Stretching zero-point energy of (Z)-1-fluoropropene

Consider the 8 bonds of (Z)-1-fluoropropene (SMILES C/C=C\F), leaving out all other motion: 1 is C–F (1.344 Å, a = 2.09 Å⁻¹); 2 is C–C (1.332 Å, a = 1.86 Å⁻¹); 3 is C–C (1.499 Å, a = 1.75 Å⁻¹); 4 is C–H (1.094 Å, a = 1.92 Å⁻¹); 5 is C–H (1.095 Å, a = 1.92 Å⁻¹); 6 is C–H (1.099 Å, a = 1.92 Å⁻¹); 7 and 8 are C–H (1.104 Å, a = 1.95 Å⁻¹). With Δrᵢ a bond's extension and aᵢ its Morse parameter, let xᵢ = aᵢΔrᵢ ∈ ℝ, pᵢ = −i∂/∂xᵢ and yᵢ = 1 − exp(−xᵢ). Wilson's kinetic matrix and B3LYP/def2-SVP force constants, rounded and without couplings under 0.4%, give symmetric matrices g and f. In cm⁻¹, H = p·gp + y·fy, with

p·gp = 10p₁² + 9.72p₂² + 8.6p₃² + 66.8(p₄² + p₅² + p₆²) + 68.9(p₇² + p₈²) − 5.9p₁p₂ − 4.3p₁p₄ − 5.3p₂p₃ − 5.8p₂p₄ − 4.4p₂p₅ − 4.5p₃p₅ − 3.4p₃p₆ − 3.5(p₃p₇ + p₃p₈) − 3.3(p₆p₇ + p₆p₈) − 3.1p₇p₈,
y·fy = 37700y₁² + 73000y₂² + 40600y₃² + 38400y₄² + 37900y₅² + 36800y₆² + 34400(y₇² + y₈²) + 7200y₁y₂ + 720y₁y₃ + 2600y₁y₄ + 400y₁y₆ + 3800y₂y₃ + 680y₂y₄ + 440y₂y₅ − 520y₂y₆ + 1100y₃y₅ + 790y₃y₆ + 1700(y₃y₇ + y₃y₈) + 290(y₆y₇ + y₆y₈) + 560y₇y₈.

Bound its lowest eigenvalue E. All claims are about this model, not about experiment.

Bounds, including any figure marked "at least", are rounded outwards (lower ones down, upper ones up); within lower bounds, ε and d·η/2 are rounded up, and the bonds' energies down. The percentages below come from the printed numbers.

Uncoupled, each bond would be a Morse oscillator with energy √(gᵢᵢfᵢᵢ) − gᵢᵢ/4, in all 611.503 + 839.924 + 588.748 + 1584.899 + 1574.438 + 1551.178 + 2·1522.307 = 9795.304. Since |2gᵢⱼpᵢpⱼ| ≤ ε(gᵢᵢpᵢ² + gⱼⱼpⱼ²) for ε = |gᵢⱼ|/√(gᵢᵢgⱼⱼ), and likewise for f, paying for the cross terms leaves the shares (0.616, 0.209, 0.401, 0.802, 0.819, 0.879, 0.88, 0.88) of the gᵢᵢ and (0.88, 0.878, 0.883, 0.958, 0.98, 0.967, 0.963, 0.963) of the fᵢᵢ. So E ≥ 450.52 + 360.33 + 350.75 + 1390.46 + 1411.8 + 1430.82 + 2·1402.08 = 8198.84, and with one quantum in bond 3 the next level is at least 8895.16.

Completing a square with any vector field F(x) gives p·gp ≥ div F − F·g⁻¹F. Take F = N(y − η) for a matrix N with diagonal d, so that div F = Σdᵢ(1 − yᵢ), and put η = f⁻¹d/2. What remains is a quadratic form, and

E ≥ tr N − d·η/2 whenever f − Nᵀg⁻¹N ⪰ 0.

For N = diag(464.6, 492, 354.6, 1476.4, 1464.5, 1490, 1470.2, 1470.2) that matrix has the pivots 13300, 39300, 22700, 3250, 2830, 2750, 1720, 5.25, and E ≥ 8682.5 − 76.44. The choice N = √(gf) makes the matrix vanish. Its trace is half the sum of the harmonic frequencies 1026.5, 1193.9, 1735.9, 3034.4, 3100.8, 3155.7, 3185.4, 3209.2, which before their rounding is at least 9820.86. It has d = (596.43, 818.48, 572.88, 1599.16, 1589.51, 1567.14, 1538.64, 1538.64) and η = (0.00656, 0.00506, 0.00535, 0.0206, 0.0209, 0.0211, 0.0220, 0.0220), whose unrounded values give d·η/2 ≤ 88.88.

From above, take the product of exp(−bᵢ(1 − mᵢ)xᵢ + bᵢyᵢ), with b = (61.4, 86.66, 68.71, 23.98, 23.82, 23.47, 22.34, 22.34) and means ⟨y⟩ = m = (0.00677, 0.00521, 0.00557, 0.0206, 0.0209, 0.0211, 0.022, 0.022). Its energy is 4853.82 (kinetic) + 4854.21 (variances) + 89.56 (m·fm). Ritz's method multiplies it by polynomials in y. Each distance below is to the best opposite bound, 9731.98 or 9732.21, relative to the anharmonic correction 88.88.

method | bound | distance | time
N diagonal | ≥ 8606.06 | 1270% | 60 ms
N on bonds that meet (32 entries) | ≥ 9708.0 | 27% | 80 ms
N full (64 entries) | ≥ 9731.98 | 0.26% | 40 ms
degree 0 (1 function) | ≤ 9797.6 | 74% | 60 ms
degree 2 (45 functions) | ≤ 9735.5 | 4.0% | 70 ms
degree 4 (495 functions) | ≤ 9732.37 | 0.44% | 100 ms
degree 6 (3003 functions) | ≤ 9732.21 | 0.26% | 400 ms

Temple's inequality cannot start, since 8895.16 is 837 below the trial energy. So 9731.98 ≤ E ≤ 9732.21 for (Z)-1-fluoropropene, and the uncoupled value is too high by at least 63.

Forcing some entries of N to zero, and maximizing its trace again, shows what the 5 kinds of pair with the largest |NᵢⱼNⱼᵢ| are worth; the loss is the fall in the lower bound. Couplings are relative to the geometric mean of the diagonal, and the correlation of the y's is the Ritz state's.

pairs | bonds | in g | in f | correlation | loss
(2,3) | C–C, C–C | −0.290 | 0.035 | −0.168 | 180
(1,2) | C–F, C–C | −0.299 | 0.069 | −0.189 | 170
(2,4) | C–C, C–H | −0.114 | 0.006 | −0.057 | 110
(2,5) | C–C, C–H | −0.086 | 0.004 | −0.044 | 77
(3,5) | C–C, C–H | −0.094 | 0.014 | −0.051 | 73

For other masses, recalculate the full N, and the Ritz value at degree 6 with b and m adapted to the new g. A deuteron on bond 4 makes g₄₄ = 35.99 and 9308.40 ≤ E ≤ 9308.64. A deuteron on bond 5 makes g₅₅ = 35.99 and 9312.53 ≤ E ≤ 9312.76. A deuteron on bond 6 makes g₆₆ = 35.99 and 9321.31 ≤ E ≤ 9321.53. A deuteron on bond 7 makes g₇₇ = 37.12 and 9328.91 ≤ E ≤ 9329.13. In this model deuterium therefore prefers bond 4 (C–H), by at least 3.8 cm⁻¹.

Gaps and ratios use the printed bounds unless stated. Intermediate decimals and uncertified values are each rounded from full precision. The final lower bound is that of the full N, kept to eight decimals.